Raising a 2-RDM bound without knowing the answer: the valence electrons of AsN at 2.45 Å

AsN, with its nuclei 2.45 Å apart along z. We keep 10 electrons in 8 atom-centred combinations of RHF/def2-TZVP orbitals, and freeze the other 30. They are 1 = s(N), 2 = s(As), 3 = p(As→N), 4 = sp(N→As), 5 = px(As), 6 = px(N), 7 = py(As), 8 = py(N).

H = Σ h_pq E_pq + ½ Σ (pq|rs)(E_pq E_rs − δ_qr E_ps), where E_pq = a_p†a_q + b_p†b_q, and a and b annihilate up and down electrons. Our bounds are for this finite model, defined by these rounded integrals, with h_pq = h_qp, (pq|rs) = (qp|rs) = (rs|pq) and all others zero. Repulsion integrals under 3 were replaced by their mean field. All energies are in millihartree.
h11 = −4330, h22 = −3215, h33 = −2957, h44 = −4268, h55 = −2726, h66 = −3998, h77 = −2726, h88 = −3998, h12 = 19, h13 = −66, h14 = −283, h23 = −301, h24 = 8, h34 = −131, h56 = 43, h78 = 43
(11|11) = 752, (11|22) = 180, (11|33) = 217, (11|44) = 614, (11|55) = 189, (11|66) = 657, (11|77) = 189, (11|88) = 657, (22|22) = 461, (22|33) = 398, (22|44) = 226, (22|55) = 389, (22|66) = 197, (22|77) = 389, (22|88) = 197, (33|33) = 406, (33|44) = 284, (33|55) = 347, (33|66) = 239, (33|77) = 347, (33|88) = 239, (44|44) = 785, (44|55) = 231, (44|66) = 639, (44|77) = 231, (44|88) = 639, (55|55) = 376, (55|66) = 207, (55|77) = 334, (55|88) = 204, (66|66) = 688, (66|77) = 204, (66|88) = 619, (77|77) = 376, (77|88) = 207, (88|88) = 688
(14|14) = 74, (16|16) = 119, (18|18) = 119, (23|23) = 78, (25|25) = 81, (27|27) = 81, (34|34) = 8, (35|35) = 25, (37|37) = 25, (46|46) = 51, (48|48) = 51, (57|57) = 21, (68|68) = 34
(11|13) = 22, (11|14) = −57, (11|23) = 38, (11|24) = −13, (11|34) = −10, (11|56) = −18, (11|78) = −18, (22|13) = −14, (22|14) = 19, (22|23) = −14, (22|34) = −3, (22|56) = −6, (22|78) = −6, (33|12) = −4, (33|13) = −12, (33|14) = 27, (33|23) = 25, (33|24) = 3, (33|34) = 9, (44|12) = −5, (44|13) = 9, (44|14) = 69, (44|23) = 58, (44|24) = −13, (44|34) = 5, (44|56) = −11, (44|78) = −11, (55|12) = −3, (55|13) = −10, (55|14) = 19, (55|23) = 12, (55|56) = −3, (55|78) = −3, (66|12) = −3, (66|13) = 13, (66|14) = 20, (66|23) = 44, (66|24) = −12, (66|56) = −16, (66|78) = −14, (77|12) = −3, (77|13) = −10, (77|14) = 19, (77|23) = 12, (77|56) = −3, (77|78) = −3, (88|12) = −3, (88|13) = 13, (88|14) = 20, (88|23) = 44, (88|24) = −12, (88|56) = −14, (88|78) = −16
(12|14) = −3, (12|23) = −5, (13|14) = −7, (14|23) = 7, (14|34) = 7, (15|16) = −6, (16|25) = 6, (16|35) = 6, (16|36) = 4, (16|46) = 37, (17|18) = −6, (18|27) = 6, (18|37) = 6, (18|38) = 4, (18|48) = 37, (23|24) = −5, (23|34) = 13, (23|56) = 4, (23|78) = 4, (25|26) = −3, (25|35) = 12, (25|36) = 5, (25|46) = 6, (27|28) = −3, (27|37) = 12, (27|38) = 5, (27|48) = 6, (34|56) = 3, (34|78) = 3, (35|36) = 3, (35|46) = 6, (37|38) = 3, (37|48) = 6

We want a good lower bound on the energy E of the lowest singlet, and will compare with a trial state only at the end. The variational 2-RDM (two-electron reduced density matrix) lower bound, or bootstrap, is a semidefinite program. Its unknowns are the one- and two-body moments (expectation values), and it minimizes ⟨H⟩ under conditions that the true state meets. The moments that it finds, the minimizer, need not be those of any state. They can be taken real, and averaged over spin rotations and the changes of orbitals' signs that leave H unchanged. We start with the sum rules ⟨N⟩ = 10, ⟨E_pq N⟩ = 10⟨E_pq⟩ and ⟨S²⟩ = 0, and with ⟨O†O⟩ ≥ 0 for every O that removes two electrons (the P condition), adds two (Q) or moves one (G). At each step we try further conditions, going on to larger ones, up to a limit, if none gains much. We shortlist them by their results, and from that list keep the cheapest that gains at least half as much as the best.

For orbital 1, say, α1 = a1†a1, β1 = b1†b1, α1′ = 1 − α1, n1 = E11, m1 = 2 − n1, q1 = n1 − 1, S1 is its spin, and s1 projects on single occupation. Numbers are computed in floating point unless they are called proved. Proved bounds are rounded outwards. Unproved energies and gains can be off by 1 in their last digit, as we round them so that they add up. Working uses the printed numbers, an expectation value given without working uses the unrounded moments, and a 0 may be a small number rounded.

Step 1. P, Q and G give −21165.002. We show a few of the moments, rounded, in units of 10⁻⁴.
moment | meaning | minimizer
q4 | excess electrons in sp(N→As) | 1465
q3 | excess electrons in p(As→N) | −997
m1 | holes in s(N) | 502
q3q4 | excess electrons in p(As→N) times excess electrons in sp(N→As) | −2646
q5q6 | excess electrons in px(As) times excess electrons in px(N) | −670
q7q8 | excess electrons in py(As) times excess electrons in py(N) | −670
S5·S6 | spin correlation of px(As) and px(N) | −5010
S7·S8 | spin correlation of py(As) and py(N) | −5010
S3·S4 | spin correlation of p(As→N) and sp(N→As) | −4824
E43 | an electron from p(As→N) to sp(N→As) | 7340
E34E65 | electrons from sp(N→As) to p(As→N) and from px(As) to px(N) | 5825
E34E87 | electrons from sp(N→As) to p(As→N) and from py(As) to py(N) | 5825

Erdahl's T2 condition is ⟨O†O + OO†⟩ ≥ 0 for any sum O of products of a creator followed by two annihilators. The three-body terms cancel. The negative eigenvalues of the whole T2 matrix, over spin orbitals, add up to −40351 in those units, with most weight on products of the orbitals 3†34 (2%), 4†34 (2%), 5†68 (2%) and 7†68 (2%).

To find the numbered tests, we scan thousands of simple inequalities at the minimizer, and pick a few that it breaks, favouring short ones with a large estimated gain.

(1) X = q5 + q6, the electrons in px(As) and px(N) less 2, takes integer values, so X² ≥ X.
⟨X⟩ = ⟨q5 + q6⟩ = −67 + 146 = 79
⟨X²⟩ = ⟨2 − s5 − s6 + 2 q5q6⟩ = 20000 − 9302 − 9310 + 2(−670) = 48
⟨½X(X − 1)⟩ = ½(48) − ½(79) = −15.5, which is impossible.

(2) W = S3·S4 − S4·S8 vanishes unless sp(N→As) has an unpaired electron. If only orbital 3 has one too, W ≥ −¾, and if only 8 has, W ≥ −¼. If both have, W is 0 in the quartet and ±½√3 in the doublets. So, rounding down, W ≥ −⅞ s4.
⟨⅞ s4 + S3·S4 − S4·S8⟩ = ⅞(6939) + (−4824) − 1300 ≈ −52, which is impossible.

T2′ extends T2 by letting each of its two squares add its own single annihilators, on any of the same orbitals, to O. Braces limit O to some orbitals. Three sets in braces give the orbitals for each of O's three factors. Doublet or quartet limits O to that spin. We can ask that a few orbitals have a positive reduced density matrix, with only the electron numbers and spins that the other orbitals can complete. Its higher moments are new unknowns, shared with any other condition on those orbitals.
A condition's cost is its number of Lagrange multipliers: one for an equation or inequality, and r(r + 1)/2 for each spin block with r rows, which makes 6304 for P, Q and G. Its least eigenvalue is that of its matrix at the current minimizer, in the moments' units, with a row for each distinct product of operators. Its gain is the rise in the bound when we add it and solve again. A density matrix has a row for each allowed state. Higher moments are chosen to make the least eigenvalue as large as possible, even where kept conditions share them.
To search for good orbitals for a type of condition, we estimate the gains of many choices, solve with up to three of the most promising, and list the best. Other candidates may just take the orbitals of a numbered test. In all we solve with 13 conditions, and list 8.
condition | cost | least eigenvalue | gain
(2) alone | 1 | – | 0.015
density matrix of {5,6} | 15 | −9.0 | 0.022
density matrix of {3,4,7} | 105 | −17 | 0.435
quartet T2 on {1,2,3,4} | 300 | −19 | 0.336
doublet T2 on {1,2,3,4,5,6}†{7,8}{7,8} | 300 | −202 | 0.727
(2) for every choice of orbitals | 336 | – | 0.029
T2 on {3,4}†{5,6,7,8}{5,6,7,8} | 606 | −209 | 1.761
T2′ on {1,3,4,7}†{7,8}{4,7,8} | 981 | −198 | 0.585
We keep T2 on {3,4}†{5,6,7,8}{5,6,7,8}, and the bound rises to −21163.241.

Step 2. From here on we mostly pick moments that have changed a lot, or that a test below depends on.
moment | meaning | last minimizer | minimizer
q4q5 | excess electrons in sp(N→As) times excess electrons in px(As) | 478 | 364
S3·S4 | spin correlation of p(As→N) and sp(N→As) | −4824 | −4950
S5·S8 | spin correlation of px(As) and py(N) | −3989 | −3554
S6·S7 | spin correlation of px(N) and py(As) | −3989 | −3554
E65 | an electron from px(As) to px(N) | 4048 | 4168

The negative eigenvalues of T2 add up to −25419, led by 3†34 (3%), 4†34 (3%), 5†34 (2%) and 7†34 (2%).

T1 is like T2, but for products of three annihilators.
(3) This tests the amplitude for moving two electrons from sp(N→As) and px(As) to p(As→N) and px(N) with the T1 operators u = a3a4b5, v = b3a4a5 and w = a3b3a6, writing (u,v) for ⟨u†v + vu†⟩.
(u,u) = ⟨α3α4β5 + α3′α4′β5′⟩ = ⟨1 − α3 − α4 − β5 + α3α4 + α3β5 + α4β5⟩ = 10000 − 4531 − 5718 − 4953 + 362 + 1683 + 3423 = 266
(v,v) = ⟨β3α4α5 + β3′α4′α5′⟩ = ⟨1 − β3 − α4 − α5 + β3α4 + β3α5 + α4α5⟩ = 10000 − 4531 − 5718 − 4953 + 3662 + 1683 + 2430 = 2573
(w,w) = ⟨α3β3α6 + α3′β3′α6′⟩ = ⟨1 − α3 − β3 − α6 + α3β3 + α3α6 + β3α6⟩ = 10000 − 4531 − 4531 − 5078 + 802 + 1878 + 2926 = 1466
(u,v) = ⟨−a3†b5†b3a5⟩ = 922
(u,w) = ⟨−a6†b3†b5a4⟩ = −273
(v,w) = ⟨−a3†a6†a5a4⟩ = −1243
For O = 4u − 2v − w, (O,O) = 16(266) + 4(2573) + 1466 − 16(922) − 8(−273) + 4(−1243) = −1526, which is impossible.

We solve with 11 conditions, and list 6.
condition | cost | least eigenvalue | gain
(3) alone | 1 | – | 0.147
density matrix of {3,4,5} | 105 | −14 | 0.312
T2 on {5,6,7,8}†{3}{1,3,4} | 246 | −170 | 0.883
doublet T2 on {5,6,7,8}†{3}{1,2,3,4} | 406 | −187 | 1.022
quartet T2 on {1,3,4,5,7} | 1275 | −114 | 0.464
T2′ on {3,5,6,7,8}†{1,4}{3,4} | 1345 | −198 | 0.996
We keep T2 on {5,6,7,8}†{3}{1,3,4}, and the bound rises to −21162.358.

Step 3.
moment | meaning | last minimizer | minimizer
S3·S4 | spin correlation of p(As→N) and sp(N→As) | −4950 | −4633
S4·S5 | spin correlation of sp(N→As) and px(As) | −1490 | −1646
S4·S7 | spin correlation of sp(N→As) and py(As) | −1490 | −1646
E41 | an electron from s(N) to sp(N→As) | 1768 | 1797
E65 | an electron from px(As) to px(N) | 4168 | 4263

The negative eigenvalues of T2 add up to −19263, led by 5†68 (2%), 7†68 (2%), 6†57 (2%) and 8†57 (2%).

We solve with 10 conditions, and list 5.
condition | cost | least eigenvalue | gain
quartet T2 on {1,2,3,4} | 300 | −20 | 0.359
doublet T2 on {5,6}†{1,2,3}{2,3,4} | 406 | −53 | 0.172
T2′ on {5,6,8}†{8}{5,6,7,8} | 480 | −78 | 0.050
density matrix of {1,2,3,4} | 902 | −0.90 | 1.183
T2 on {5,6,7,8}†{5,8}{5,6,7,8} | 1386 | −114 | 0.157
We keep the density matrix of {1,2,3,4}, and the bound rises to −21161.175.

Step 4.
moment | meaning | last minimizer | minimizer
s5 | px(As) singly occupied | 9198 | 9209
m1q3 | holes in s(N) times excess electrons in p(As→N) | 11 | 67
S1·S3 | spin correlation of s(N) and p(As→N) | −215 | −240
E43 | an electron from p(As→N) to sp(N→As) | 7238 | 7259
E63E54 | electrons from p(As→N) to px(N) and from sp(N→As) to px(As) | 665 | 1007

The negative eigenvalues of T1 add up to −2734, led by 346 (6%), 348 (6%), 345 (5%) and 347 (5%). Those of T2 add up to −18418, led by 5†68 (2%), 7†68 (2%), 6†57 (2%) and 8†57 (2%).

(4) This tests the amplitude for moving two electrons from p(As→N) and sp(N→As) to px(As) and px(N) with the T1 operators u = a5b5a6, v = a5a6b6, w = a3a4b5 and x = a3b3a5.
(u,u) = ⟨α5β5α6 + α5′β5′α6′⟩ = ⟨1 − α5 − β5 − α6 + α5β5 + α5α6 + β5α6⟩ = 24
(v,v) = ⟨α5α6β6 + α5′α6′β6′⟩ = ⟨1 − α5 − α6 − β6 + α5α6 + α5β6 + α6β6⟩ = 31
(w,w) = ⟨α3α4β5 + α3′α4′β5′⟩ = ⟨1 − α3 − α4 − β5 + α3α4 + α3β5 + α4β5⟩ = 412
(x,x) = ⟨α3β3α5 + α3′β3′α5′⟩ = ⟨1 − α3 − β3 − α5 + α3β3 + α3α5 + β3α5⟩ = 1102
(u,v) = ⟨b6†b5 − b6†b5α5 − b6†b5α6⟩ = −19
(u,w) = ⟨−a5†a6†a4a3⟩ = 115
(u,x) = ⟨−a6†b5†b3a3⟩ = 185
(v,w) = 0
(v,x) = ⟨a6†b6†b3a3⟩ = 20
(w,x) = ⟨−a4†b5†b3a5⟩ = 143
For O = 10u + 3v − 2w − x, (O,O) = 100(24) + 9(31) + 4(412) + 1102 + 60(−19) − 40(115) − 20(185) − 12(0) − 6(20) + 4(143) = −3559, which is impossible.

We solve with 15 conditions, and list 9.
condition | cost | least eigenvalue | gain
(4) with any coefficients | 10 | −33 | 0.011
quartet T2 on {1,2,3,4} | 300 | 0.41 | 0.000
doublet T2 on {5,6}†{1,2,4}{2,3,4} | 406 | −62 | 0.161
density matrix of {3,4,5,7} | 902 | −2.1 | 1.053
T2′ on {4,5,7}†{3,6}{1,4,5,7} | 2130 | −69 | 0.278
T2 on {3,4,5,6,7}†{7,8}{4,6,7,8} | 2155 | −103 | 0.228
T1 on {3,4,5,6,7,8} | 2695 | −71 | 0.552
T2′ on {7,8}†{1,3,6,8}{1,3,4,5,6,7,8} | 5131 | −87 | 0.386
T2 on {3,5,6,7}†{5,6,7,8}{3,5,6,7,8} | 5476 | −139 | 0.214
The last addition has cut the gain of quartet T2 on {1,2,3,4} from 0.359 to 0.000. We keep the density matrix of {3,4,5,7}, and the bound rises to −21160.122.

Step 5.
moment | meaning | last minimizer | minimizer
q3 | excess electrons in p(As→N) | −963 | −816
s3 | p(As→N) singly occupied | 7372 | 7558
s7 | py(As) singly occupied | 9209 | 9226
q7q8 | excess electrons in py(As) times excess electrons in py(N) | −742 | −765
E41 | an electron from s(N) to sp(N→As) | 1800 | 1838

The negative eigenvalues of T2 add up to −12541, led by 6†57 (2%), 8†57 (2%), 5†68 (2%) and 7†68 (2%).

(5) This tests the amplitude for moving two electrons from p(As→N) to py(As) and py(N) with the T1 operators u = a7b7a8, v = a3b3a7, w = a2b2a7 and x = a3b4a7.
(u,u) = ⟨α7β7α8 + α7′β7′α8′⟩ = ⟨1 − α7 − β7 − α8 + α7β7 + α7α8 + β7α8⟩ = 4
(v,v) = ⟨α3β3α7 + α3′β3′α7′⟩ = ⟨1 − α3 − β3 − α7 + α3β3 + α3α7 + β3α7⟩ = 1065
(w,w) = ⟨α2β2α7 + α2′β2′α7′⟩ = ⟨α7 + α2′β2′ − α2′α7 − β2′α7⟩ = 4876
(x,x) = ⟨α3β4α7 + α3′β4′α7′⟩ = ⟨1 − α3 − β4 − α7 + α3β4 + α3α7 + β4α7⟩ = 4476
(u,v) = ⟨−a8†b7†b3a3⟩ = 179
(u,w) = ⟨−a8†b7†b2a2⟩ = −210
(u,x) = ⟨−a8†b7†b4a3⟩ = −319
(v,w) = ⟨a3†b3†b2a2⟩ = −172
(v,x) = ⟨−b4†b3 + b4†b3α3 + b4†b3α7⟩ = −422
(w,x) = ⟨a3†b4†b2a2⟩ = 234
For O = 18u − 2v + w + x, (O,O) = 324(4) + 4(1065) + 4876 + 4476 − 72(179) + 36(−210) + 36(−319) − 4(−172) − 4(−422) + 2(234) = −14180, which is impossible.

The stability condition is ⟨[O†, [H, O]]⟩ ≥ 0 for every combination O of the E_pq, which keeps N and S and so can't lower the energy.
We solve with 9 conditions, and list 6.
condition | cost | least eigenvalue | gain
(5) alone | 1 | – | 0.051
(5) with any coefficients | 10 | −45 | 0.059
density matrix of {3,4,5,6} | 902 | −2.3 | 0.725
stability condition | 2080 | – | 0.000
T2 on {5,6,7,8}†{1,3,4}{5,6,7,8} | 5832 | −122 | 0.855
doublet T2 on {2,3,4,6,7}†{5,6,7,8}{3,5,6,7,8} | 7260 | −33 | 0.450
We keep the density matrix of {3,4,5,6}, and the bound rises to −21159.397.

We stop here, at our limit of five steps.

How much is still missing? The bound has risen by 5.605, while the sum of T2's negative eigenvalues, in units of 10⁻³, has gone from −4035 to −1279. But that sum can't see what T2 itself misses, so a small one doesn't mean a small gap. To know, we need an upper bound.
A configuration lists the number of electrons in each orbital. The upper bound comes from a trial state, here the lowest singlet eigenvector, at −21149.230. Its main configurations, with their weights rounded down, are 22111111 66.5%, 22021111 12.0%, 22201111 5.0%, 12121111 3.8%, 22110211 2.0%, 22111102 2.0%. So the gap was 15.772 and is now 10.167, with 36% of it closed.

These five additions cost 3558. Leaving out each addition in turn would lose 0.990, 0.018, 1.852, 1.021 and 0.725. For comparison, P, Q and G would leave 10.956 with all of T1 at a cost of 15792, or 3.111 with all of T2′ at a cost of 164856.

For the conditions that we kept, the Lagrange multipliers write H as a constant plus terms with nonnegative expectation values (a sum-of-squares certificate, too long to print). Rounding them and the trial state, checking in exact arithmetic and rounding the result outwards proves −21159.398 ≤ E ≤ −21149.229.
Evaluating the certificate in the trial state shows where the remaining gap is, rounded so as to add up: 0.259 in P, 2.613 in Q, 5.088 in G, 0.754 in T2 on {3,4}†{5,6,7,8}{5,6,7,8}, 0.078 in T2 on {5,6,7,8}†{3}{1,3,4}, 0.241 in the density matrix of {1,2,3,4}, 0.702 in the density matrix of {3,4,5,7} and 0.432 in the density matrix of {3,4,5,6}.